Raising a 2-RDM bound without knowing the answer: 6 electrons in 7 orbitals of biacetyl

Biacetyl (C₄H₆O₂, SMILES CC(=O)C(C)=O, with its heavy atoms numbered from the left). Bond lengths in Å: C2–C4 1.54; C4–O6 1.21. We keep 6 electrons in 7 localized RHF/6-31G orbitals, and freeze the other 40. Filled in the mean field: 1 = σ(C2–C4), 2 = π(C4–O6), 3 = p(O6). Empty: 4 = π*(C4–O6), 5 = σ*(C2–C4), 6 = outer p(O6), 7 = outer p′(O6). Outer orbitals lie beyond the valence shells.

H = Σ h_pq E_pq + ½ Σ (pq|rs)(E_pq E_rs − δ_qr E_ps), where E_pq = a_p†a_q + b_p†b_q, and a and b annihilate up and down electrons. Our bounds are for this finite model, defined by these rounded integrals, with h_pq = h_qp, (pq|rs) = (qp|rs) = (rs|pq) and all others zero. Repulsion integrals under 15 were replaced by their mean field. All energies are in millihartree.
h11 = −2847, h22 = −2949, h33 = −3015, h44 = −2505, h55 = −1883, h66 = −1466, h77 = −1477, h12 = −3, h13 = 132, h15 = 243, h16 = −21, h23 = −1, h24 = 232, h27 = 440, h35 = 84, h36 = 463, h45 = −3, h46 = 1, h47 = −196, h56 = −55, h57 = −6, h67 = −3
(11|11) = 704, (11|22) = 355, (11|33) = 303, (11|44) = 438, (11|55) = 635, (11|66) = 288, (11|77) = 287, (22|22) = 569, (22|33) = 575, (22|44) = 524, (22|55) = 363, (22|66) = 488, (22|77) = 526, (33|33) = 754, (33|44) = 491, (33|55) = 322, (33|66) = 615, (33|77) = 562, (44|44) = 564, (44|55) = 443, (44|66) = 428, (44|77) = 458, (55|55) = 621, (55|66) = 300, (55|77) = 298, (66|66) = 544, (66|77) = 493, (77|77) = 540
(14|14) = 28, (15|15) = 154, (23|23) = 26, (24|24) = 161, (27|27) = 92, (35|35) = 22, (36|36) = 137, (37|37) = 15, (45|45) = 24, (47|47) = 78, (56|56) = 15, (67|67) = 25
(11|16) = 21, (11|24) = 95, (11|27) = −40, (11|35) = 44, (11|36) = −19, (11|47) = −34, (11|56) = −39, (22|13) = −16, (22|15) = −71, (22|24) = −92, (22|27) = −104, (22|35) = −37, (22|36) = −118, (22|47) = 81, (22|56) = 24, (33|13) = −17, (33|15) = −50, (33|24) = −164, (33|27) = −128, (33|35) = −77, (33|36) = −187, (33|47) = 123, (33|56) = 53, (44|13) = −15, (44|15) = −103, (44|16) = 15, (44|27) = −103, (44|36) = −95, (44|47) = 31, (55|16) = 19, (55|24) = 83, (55|27) = −48, (55|35) = 39, (55|36) = −30, (55|47) = −28, (55|56) = −35, (66|15) = −44, (66|24) = −119, (66|27) = −91, (66|35) = −56, (66|36) = −127, (66|47) = 90, (66|56) = 39, (77|15) = −49, (77|24) = −132, (77|27) = −92, (77|35) = −48, (77|36) = −119, (77|47) = 96, (77|56) = 32
(12|14) = 18, (12|45) = −16, (13|15) = 21, (14|45) = −24, (15|16) = −16, (15|24) = −33, (15|27) = 19, (23|34) = −17, (23|67) = 21, (24|27) = 50, (24|35) = 43, (24|36) = 72, (24|47) = −93, (24|56) = −33, (27|35) = 19, (27|36) = 84, (27|47) = −62, (27|56) = −15, (35|36) = 35, (35|47) = −27, (36|47) = −72, (36|56) = −29, (47|56) = 25

We want a good lower bound on the energy E of the lowest singlet, and will compare with a trial state only at the end. The variational 2-RDM (two-electron reduced density matrix) lower bound, or bootstrap, is a semidefinite program. Its unknowns are the one- and two-body moments (expectation values), and it minimizes ⟨H⟩ under conditions that the true state meets. The moments that it finds, the minimizer, need not be those of any state. They can be taken real, and averaged over spin rotations. We start with the sum rules ⟨N⟩ = 6, ⟨E_pq N⟩ = 6⟨E_pq⟩ and ⟨S²⟩ = 0, and with ⟨O†O⟩ ≥ 0 for every O that removes two electrons (the P condition), adds two (Q) or moves one (G). At each step we try further conditions, going on to larger ones, up to a limit, if none gains much. We shortlist them by their results, and from that list keep the cheapest that gains at least three quarters as much as the best.

For orbital 1, say, α1 = a1†a1, β1 = b1†b1, α1′ = 1 − α1, n1 = E11, m1 = 2 − n1, S1 is its spin, and z1, s1 and d1 project on zero, single and double occupation. Numbers are computed in floating point unless they are called proved. Proved bounds are rounded outwards. Unproved energies and gains can be off by 1 in their last digit, as we round them so that they add up. Working uses the printed numbers, an expectation value given without working uses the unrounded moments, and a 0 may be a small number rounded.

Step 1. P, Q and G give −10797.007. We show a few of the moments, rounded, in units of 10⁻⁵.
moment | meaning | minimizer
m2 | holes in π(C4–O6) | 7355
n4 | electrons in π*(C4–O6) | 7105
n5 | electrons in σ*(C2–C4) | 1982
m2n4 | holes in π(C4–O6) times electrons in π*(C4–O6) | 12981
m1n5 | holes in σ(C2–C4) times electrons in σ*(C2–C4) | 3384
m3n5 | holes in p(O6) times electrons in σ*(C2–C4) | 1894
S2·S4 | spin correlation of π(C4–O6) and π*(C4–O6) | −619
S3·S6 | spin correlation of p(O6) and outer p(O6) | −387
S3·S5 | spin correlation of p(O6) and σ*(C2–C4) | −322
E42² | a pair from π(C4–O6) to π*(C4–O6) | −33110
E51² | a pair from σ(C2–C4) to σ*(C2–C4) | −16795
E42E53 | electrons from π(C4–O6) to π*(C4–O6) and from p(O6) to σ*(C2–C4) | −14143

Erdahl's T1 condition is ⟨O†O + OO†⟩ ≥ 0 for any sum O of products of three annihilators. The three-body terms cancel. T2 is like T1, but for products of a creator followed by two annihilators. The negative eigenvalues of the whole T1 matrix, over spin orbitals, add up to −12526 in those units, with most weight on products of the orbitals 125 (10%), 145 (9%), 346 (7%) and 356 (5%). Those of T2 add up to −57891, led by 4†15 (4%), 2†15 (4%), 3†15 (3%) and 5†25 (3%).

To find the numbered tests, we scan thousands of simple inequalities at the minimizer, and pick a few that it breaks, favouring short ones with a large estimated gain.

(1) An odd number of electrons in p(O6), σ*(C2–C4) and outer p(O6) leaves a net spin. With Y = m3 − n5 − n6 + 1 and T = S3 + S5 + S6, Y + 2Tz is odd, so its square is at least 1, and averaging over rotations gives 3Y² + 4T² ≥ 3.
⟨Y²⟩ = ⟨1 + 3 m3 − n5 − n6 + 2 z3 + 2 d5 + 2 d6 − 2 m3n5 − 2 m3n6 + 2 n5n6⟩ = 100000 + 3(1892) − 1982 − 1219 + 2(465) + 2(795) + 2(319) − 2(1894) − 2(1886) + 2(483) = 99039
⟨T²⟩ = ⟨¾ s3 + ¾ s5 + ¾ s6 + 2 S3·S5 + 2 S3·S6 + 2 S5·S6⟩ = ¾(961) + ¾(392) + ¾(582) + 2(−322) + 2(−387) + 2(37) ≈ 107
⟨3Y² + 4T² − 3⟩ = 3(99039) + 4(107) − 300000 = −2455, which is impossible.

(2) The spin of σ(C2–C4) can't pair fully with π(C4–O6), σ*(C2–C4) and outer p(O6) at once. They have spin j ≤ 3/2, and its product with a spin ½ is at least −(j + 1)/2. So S1·(S2 + S5 + S6) ≥ −(5/4) s1.
⟨(5/4) s1 + S1·S2 + S1·S5 + S1·S6⟩ = (5/4)(65) + (−64) + (−61) + (−55) ≈ −99, which is impossible.

(3) W = 2 S1·S5 + S1·S6 vanishes unless σ(C2–C4) has an unpaired electron. If only orbital 5 has one too, W ≥ −3/2, and if only 6 has, W ≥ −¾. If both have, W is ¾ in the quartet and −¾ ± ½√3 in the doublets. So, rounding down, W ≥ −(13/8) s1.
⟨(13/8) s1 + 2 S1·S5 + S1·S6⟩ = (13/8)(65) + 2(−61) + (−55) ≈ −71, which is impossible.

T2′ extends T2 by letting each of its two squares add its own single annihilators, on any of the same orbitals, to O. Braces limit O to some orbitals. Three sets in braces give the orbitals for each of O's three factors. Doublet or quartet limits O to that spin. We can ask that a few orbitals have a positive reduced density matrix, with only the electron numbers and spins that the other orbitals can complete. Its higher moments are new unknowns, shared with any other condition on those orbitals.
A condition's cost is its number of Lagrange multipliers: one for an equation or inequality, and r(r + 1)/2 for each spin block with r rows, which makes 3724 for P, Q and G. Its least eigenvalue is that of its matrix at the current minimizer, in the moments' units, with a row for each distinct product of operators. Its gain is the rise in the bound when we add it and solve again. A density matrix has a row for each allowed state. Higher moments are chosen to make the least eigenvalue as large as possible, even where kept conditions share them.
To search for good orbitals for a type of condition, we estimate the gains of many choices, solve with up to three of the most promising, and list the best. Other candidates may just take the orbitals of a numbered test. In all we solve with 17 conditions, and list 10.
condition | cost | least eigenvalue | gain
(1) alone | 1 | – | 0.041
(2) alone | 1 | – | 0.026
(1) for every choice of orbitals | 35 | – | 0.177
density matrix of {1,5,6} | 105 | −6.9 | 0.222
T2 on {2,4}†{1,3,5}{1,3,5} | 192 | −283 | 1.047
(3) for every choice of orbitals | 210 | – | 0.044
T1 on {1,3,5,6} | 220 | −261 | 0.776
quartet T2 on {1,3,5,6} | 300 | −228 | 1.169
density matrices of {1,3,5}, {1,4,5} and {2,4,5} | 315 | −35 | 1.766
T2′ on {1,2,4,7}†{1}{1,3,5} | 564 | −232 | 0.953
We keep the density matrices of {1,3,5}, {1,4,5} and {2,4,5}, and the bound rises to −10795.241.

Step 2. The unit is now 10⁻⁴. From here on we mostly pick moments that have changed a lot, or that a test below depends on.
moment | meaning | last minimizer | minimizer
m2 | holes in π(C4–O6) | 736 | 715
m1m3 | holes in σ(C2–C4) times holes in p(O6) | 175 | 48
m3n5 | holes in p(O6) times electrons in σ*(C2–C4) | 189 | 77
n4n7 | electrons in π*(C4–O6) times electrons in outer p′(O6) | 44 | 39
E42E63 | electrons from π(C4–O6) to π*(C4–O6) and from p(O6) to outer p(O6) | −979 | −1064

The negative eigenvalues of T1 add up to −607, led by 145 (12%), 234 (7%), 237 (6%) and 236 (6%). Those of T2 add up to −2932, led by 2†15 (5%), 4†24 (3%), 1†24 (3%) and 4†15 (3%).

(4) An odd number of electrons in π(C4–O6), π*(C4–O6) and outer p′(O6) leaves a net spin. With Y = m2 − n4 − n7 + 1 and T = S2 + S4 + S7, Y + 2Tz is odd, so 3Y² + 4T² ≥ 3.
⟨Y²⟩ = ⟨1 + 3 m2 − n4 − n7 + 2 z2 + 2 d4 + 2 d7 − 2 m2n4 − 2 m2n7 + 2 n4n7⟩ = 10000 + 3(715) − 680 − 70 + 2(307) + 2(302) + 2(14) − 2(1278) − 2(100) + 2(39) = 9963
⟨T²⟩ = ⟨¾ s2 + ¾ s4 + ¾ s7 + 2 S2·S4 + 2 S2·S7 + 2 S4·S7⟩ = ¾(100) + ¾(76) + ¾(42) + 2(−50) + 2(−30) + 2(−1) = 1.5
⟨3Y² + 4T² − 3⟩ = 3(9963) + 4(1.5) − 30000 = −105, which is impossible.

We solve with 28 conditions, and list 12. From a long list like this one we also drop some at random, but never the best of all.
condition | cost | least eigenvalue | gain
(4) for every choice of orbitals | 35 | – | 0.052
density matrix of {2,4,7} | 105 | −0.71 | 0.506
quartet T2 on {1,2,5}†{1,4,5}{2,4,5} | 171 | −9.5 | 0.085
T2′ on {4,7}†{2,4}{4,7} | 231 | −7.0 | 0.228
quartet T2 on {1,3,5,6} | 300 | −11 | 0.420
density matrices of {1,2,5}, {2,4,7} and {3,5,6} | 315 | −0.86 | 0.676
T1 on {1,2,4,5,7} | 875 | −15 | 0.418
density matrices of {1,2,4,7} and {2,3,4,7} | 1804 | −0.45 | 0.865
T2 on {1,2,4,5,7}†{1,5}{2,3,5} | 1865 | −26 | 0.582
T1 on {1,2,3,4,5,7} | 2695 | −17 | 0.957
T2′ on {1,2,4,7} | 2928 | −11 | 0.509
T2 on {1,2,4,5,7}†{1,2,4}{2,3,5} | 4475 | −24 | 0.686
We keep the density matrices of {1,2,4,7} and {2,3,4,7}, and the bound rises to −10794.376.

Step 3.
moment | meaning | last minimizer | minimizer
n5 | electrons in σ*(C2–C4) | 192 | 190
m1m2 | holes in σ(C2–C4) times holes in π(C4–O6) | 124 | 77
n4n7 | electrons in π*(C4–O6) times electrons in outer p′(O6) | 39 | 16
E42E47 | electrons from π(C4–O6) to π*(C4–O6) and from outer p′(O6) to π*(C4–O6) | 41 | 49
E62E73 | electrons from π(C4–O6) to outer p(O6) and from p(O6) to outer p′(O6) | 494 | 513

The negative eigenvalues of T1 add up to −434, led by 145 (14%), 125 (12%), 236 (10%) and 346 (7%). Those of T2 add up to −1977, led by 2†15 (4%), 4†15 (3%), 5†25 (3%) and 4†24 (3%).

(5) This tests the amplitude for moving two electrons from p(O6) and π*(C4–O6) to π(C4–O6) and σ*(C2–C4) with the T1 operators u = a1b2a5, v = a1a3b4, w = a1b1a4 and x = b2a5a6, writing (u,v) for ⟨u†v + vu†⟩.
(u,u) = ⟨α1β2α5 + α1′β2′α5′⟩ = ⟨½ n5 + ¼ m1m2 − ¼ m1n5 − ¼ m2n5 − ⅓ S1·S2 + ⅓ S1·S5 − ⅓ S2·S5⟩ = ½(190) + ¼(77) − ¼(292) − ¼(91) − ⅓(−4) + ⅓(−11) − ⅓(1) ≈ 15.8
(v,v) = ⟨α1α3β4 + α1′α3′β4′⟩ = ⟨½ n4 + ¼ m1m3 − ¼ m1n4 − ¼ m3n4 + ⅓ S1·S3 − ⅓ S1·S4 − ⅓ S3·S4⟩ = ½(682) + ¼(49) − ¼(75) − ¼(86) + ⅓(2) − ⅓(2) − ⅓(−6) = 315
(w,w) = ⟨α1β1α4 + α1′β1′α4′⟩ = ⟨½ n4 + z1 − ½ m1n4⟩ = ½(682) + 72 − ½(75) = 375.5
(x,x) = ⟨β2α5α6 + β2′α5′α6′⟩ = ⟨½ m2 − ¼ m2n5 − ¼ m2n6 + ¼ n5n6 − ⅓ S2·S5 − ⅓ S2·S6 + ⅓ S5·S6⟩ = ½(730) − ¼(91) − ¼(81) + ¼(33) − ⅓(1) − ⅓(−2) + ⅓(1) ≈ 331
(u,v) = ⟨−a5†b2†b4a3⟩ = ⟨−⅙ E23E54 − ⅓ E53E24⟩ = −⅙(−65) − ⅓(230) ≈ −66
(u,w) = ⟨a5†b2†b1a4⟩ = ⟨⅓ E21E54 + ⅙ E51E24⟩ = ⅓(192) + ⅙(−160) ≈ 37
(u,x) = ⟨−a6†a1β2′ + a6†a1α5⟩ = ⟨−⅓ E61m2 + ⅙ E61n5 + ⅙ E62E21 − ⅙ E51E65⟩ = −⅓(−151) + ⅙(−3) + ⅙(−82) − ⅙(0) ≈ 36
(v,w) = ⟨−a3†b4†b1a4⟩ = ⟨−⅙ E31n4 − ⅓ E41E34⟩ = −⅙(16) − ⅓(11) ≈ −6.3
(v,x) = 0
(w,x) = 0
For O = 10u + 2v − w − x, (O,O) = 100(15.8) + 4(315) + 375.5 + 331 + 40(−66) − 20(37) − 20(36) − 4(−6.3) − 4(0) + 2(0) ≈ −528, which is impossible.

Occupation probabilities are only the diagonal of a density matrix: each pattern of up and down electrons on the orbitals gets a nonnegative probability. A triangle inequality says that the probabilities of an occupation pattern on three spin orbitals and of its opposite have a nonnegative sum.
We solve with 13 conditions, and list 7.
condition | cost | least eigenvalue | gain
(5) with any coefficients | 10 | −5.0 | 0.040
occupation probabilities of {3,5,6} | 36 | 0.04 | 0.000
all triangle inequalities | 728 | 0.51 | 0.000
T1 on {1,2,3,4,5,7} | 2695 | −13 | 0.518
T1 on {1,2,3,4,5,6} | 2695 | −15 | 0.909
quartet T2 on {1,2,3,4,5,6} | 4095 | −14 | 0.983
quartet T2 on {1,3,4,5,6}†{1,3,4,5,6}{2,3,4,5,6,7} | 5050 | −14 | 1.088
We keep T1 on {1,2,3,4,5,6}, and the bound rises to −10793.467.

Step 4.
moment | meaning | last minimizer | minimizer
m1m2 | holes in σ(C2–C4) times holes in π(C4–O6) | 77 | 53
m1n4 | holes in σ(C2–C4) times electrons in π*(C4–O6) | 75 | 53
S1·S6 | spin correlation of σ(C2–C4) and outer p(O6) | −5 | −1
E74 | an electron from π*(C4–O6) to outer p′(O6) | 101 | 102
E62E43 | electrons from π(C4–O6) to outer p(O6) and from p(O6) to π*(C4–O6) | 532 | 562

The negative eigenvalues of T1 add up to −123, led by 145 (13%), 237 (11%), 346 (8%) and 157 (8%). Those of T2 add up to −761, led by 4†15 (3%), 4†24 (3%), 6†27 (3%) and 5†25 (2%).

We solve with 17 conditions, and list 11.
condition | cost | least eigenvalue | gain
occupation probabilities of {3,5,6} | 36 | 0.03 | 0.000
all triangle inequalities | 728 | 0.24 | 0.000
density matrix of {1,3,5,6} | 902 | −0.13 | 0.245
T2 on {2,3,4,7}†{3,6}{4,5,6,7} | 2236 | −4.2 | 0.115
quartet T2 on {2,3,4,7}†{1,3,4,5,6,7}{2,3,4,5,6,7} | 3570 | −5.1 | 0.239
quartet T2 on {1,3,4,5,6}†{1,3,4,5,6}{2,3,4,5,6,7} | 5050 | −4.6 | 0.340
all of T1 | 6958 | −6.4 | 0.445
T2′ on {3,4,5,6,7}†{2,3,4}{2,3,4,6,7} | 7938 | −7.3 | 0.429
quartet T2 | 10878 | −6.2 | 0.569
T2′ on {2,3,4,5,6,7} | 30201 | −17 | 1.071
T2 on {1,2,3,4,5,6,7}†{1,2,3,4}{1,2,3,4,5,6,7} | 47341 | −15 | 1.094
We keep T2′ on {2,3,4,5,6,7}, and the bound rises to −10792.396.

Step 5.
moment | meaning | last minimizer | minimizer
n4 | electrons in π*(C4–O6) | 666 | 647
m1m3 | holes in σ(C2–C4) times holes in p(O6) | 39 | 19
m1n7 | holes in σ(C2–C4) times electrons in outer p′(O6) | 25 | 10
E42E47 | electrons from π(C4–O6) to π*(C4–O6) and from outer p′(O6) to π*(C4–O6) | 47 | 55
E63E24 | electrons from p(O6) to outer p(O6) and from π*(C4–O6) to π(C4–O6) | 279 | 267

The negative eigenvalues of T2 add up to −255, led by 4†24 (6%), 2†15 (6%), 4†15 (5%) and 1†12 (4%).

condition | cost | least eigenvalue | gain
density matrices of {1,2,3}, {1,2,5}, {1,2,6} and {1,3,4} | 420 | 0.07 | 0.002
quartet T2 | 10878 | −4.0 | 0.137
T2 on {1,2,3,4,5,6,7}†{1,2,3,4}{1,2,3,4,5,6,7} | 47341 | −8.8 | 0.370
T2 on {1,2,3,4,5,6,7}†{1,2,4,5}{1,2,3,4,5,6,7} | 47341 | −8.5 | 0.460
We keep T2 on {1,2,3,4,5,6,7}†{1,2,4,5}{1,2,3,4,5,6,7}, and the bound rises to −10791.936.

We stop here, as the conditions' gains have become small next to their total so far.

How much is still missing? The bound has risen by 5.071, while the sum of T2's negative eigenvalues, in units of 10⁻⁴, has gone from −5789 to −18. But that sum can't see what T2 itself misses, so a small one doesn't mean a small gap. To know, we need an upper bound.
A configuration lists the number of electrons in each orbital. The upper bound comes from a trial state, here the lowest singlet eigenvector, at −10791.482. Its main configurations, with their weights rounded down, are 2220000 95.1%, 2022000 2.6%, 0220200 0.59%, 2111010 0.28%, 2110011 0.26%, 2111100 0.24%. So the gap was 5.525 and is now 0.454, with 92% of it closed.

These five additions cost 82356. Leaving out each addition in turn would lose 0.002, 0.008, 0.009, 0.387 and 0.460. For comparison, P, Q and G would leave 1.751 with all of T1 at a cost of 6958, or 0.144 with all of T2′ at a cost of 74781.

For the conditions that we kept, the Lagrange multipliers write H as a constant plus terms with nonnegative expectation values (a sum-of-squares certificate, too long to print). Rounding them and the trial state, checking in exact arithmetic and rounding the result outwards proves −10791.937 ≤ E ≤ −10791.482.
Evaluating the certificate in the trial state shows where the remaining gap is, rounded so as to add up: 0.012 in P, 0.007 in Q, 0.142 in G, 0.008 in the density matrices of {1,3,5}, {1,4,5} and {2,4,5}, 0.005 in the density matrices of {1,2,4,7} and {2,3,4,7}, 0.017 in T1 on {1,2,3,4,5,6}, 0.123 in T2′ on {2,3,4,5,6,7} and 0.140 in T2 on {1,2,3,4,5,6,7}†{1,2,4,5}{1,2,3,4,5,6,7}.